Bosons with frustrated hopping on the stacked triangular lattice at filling 1

Each site of the infinite stacked triangular lattice (triangular layers directly above one another) holds any number of bosons, n = b†b. A site has 6 in-plane bonds and 2 interlayer bonds.
H = Σ_in-plane K_ij + 3 Σ_interlayer K_ij + Σ u_i, with K_ij = b_i†b_j + h.c. and u = 8n(n − 1).
Bound e, the lowest energy per site at mean density ⟨n⟩ = 1.

Bounds and percentage ranges are rounded outwards (lower ends down, upper ends up). Gaps and other percentages come from the printed numbers.

Anderson's bound writes H as a sum of overlapping cluster Hamiltonians h, each at least its lowest level. Single bonds need no chemical potential here. Each h conserves N = Σ n, so small N can be diagonalized (levels at or near the minimum are rounded down, to certified floors). For the tail of large N, h is bounded by a sum of one-site floors, since ±K_ij ≤ n_i + n_j.
An in-plane bond has h = K₁₂ + (1/12)(u₁ + u₂). On |0, 2⟩, |1, 1⟩, |2, 0⟩ it is [4/3, √2, 0; √2, 0, √2; 0, √2, 4/3]. For N = 0…3 the lowest levels are 0, −1, −1.4416, −1.239. For whole n the floor is (2/3)n² − (5/3)n ≥ 0.6n − 28/15 on each end, so h ≥ 0.6N − 56/15, which is at least −1.3334 from N = 4 on.
An interlayer bond has 3 times the h of an in-plane bond.
So e ≥ 3 × (−1.4416) − 4.3248 ≥ −8.650.

Trial states bound e from above. The best Gutzwiller product of one-site states that was found has probabilities P(0), P(1), … ≈ 0.197, 0.618, 0.174, 0.011, <0.001, … with |⟨b⟩| = 0.89; its phases are optimized over a 2-site cell. From its unrounded amplitudes, on-site energy 3.346 and hopping −6.369 give e ≤ −3.023. Products of clusters of 2 sites, holding 1/2 of the interlayer bonds, give −3.132. Those of 4 sites, holding 3/4 of the interlayer bonds, give −3.200.

In the table, a cluster's bonds first have equal weights within a class, each with its share of its ends. Then each u, n and bond gets its own weight. The chemical potential is optimized for every entry. Sectors up to the listed N (lower for a row's smaller clusters) are certified one by one. Gaps from the reweighted bounds to −3.200 are relative to T = 6.39, the size of the hopping energy in the cluster product.
clusters | sites | N ≤ | states in the largest sector | e ≥ (equal) | e ≥ (reweighted) | gap | seconds
bonds | 2, 2 | 24 | 25 | −8.650 | −8.650 | 85% | 0.3
pairs of adjacent bonds of one class | 3, 3 | 7 | 36 | −7.860 | −7.816 | 72% | 0.3
triangles + interlayer bonds | 3, 2 | 10 | 66 | −6.086 | −5.878 | 42% | 0.5
two triangles on one bond + interlayer bonds | 4, 2 | 13 | 560 | −6.282 | −5.729 | 40% | 2

Once averaged over the lattice's symmetries, a state has the same ⟨n⟩, ⟨u⟩ and ⟨K⟩ throughout each class, and reweighting exploits that. The optimum of the equally weighted two triangles on one bond + interlayer bonds has these uncertified averages:
part | averages | its best share of the class's u or K
α: 2 sites of degree 2 | ⟨n⟩ = 1.08, ⟨u⟩ = 3.49 | 0.09
β: 2 sites of degree 3 | ⟨n⟩ = 0.92, ⟨u⟩ = 1.25 | 0.19
4 in-plane bonds α–β | ⟨K⟩ = −1.45 | 0.67
1 in-plane bond β–β | ⟨K⟩ = 0.73 | 0.33
γ: 2 sites of degree 1 | ⟨n⟩ = 1.01, ⟨u⟩ = 2.89 | 0.72
1 interlayer bond γ–γ | ⟨K⟩ = −1.92 | 1.00
After reweighting, ⟨u⟩ = 2.27 on sites, ⟨K⟩ = −0.86 on in-plane bonds and ⟨K⟩ = −1.80 on interlayer bonds. Leaving the weights of n, of u or of the bonds unoptimized gives −5.729, −5.895 or −6.107. With all weights free, also making equivalent sites agree on every P(n) up to n = 4 gives −5.553. Thus −5.553 ≤ e ≤ −3.200, and the Gutzwiller bound is too high by 2.7% to 40% of T.

With the hopping scaled by s, using reweighted two triangles on one bond + interlayer bonds:
s | e ≥ | Gutzwiller e ≤ | its largest |⟨b⟩|
1/4 | −0.612 | 0.000 | 0
1/2 | −2.018 | −0.331 | 0.67
3/4 | −3.785 | −1.519 | 0.83
5/4 | −7.768 | −4.674 | 0.92
3/2 | −9.863 | −6.410 | 0.94
2 | −14.146 | −10.029 | 0.96
As e is concave in s, the true hopping energy at s = 1 is at least (−14.146 + 3.2)/1 = −10.946 and at most (−3.2 + 0.612)/0.75 < −3.450.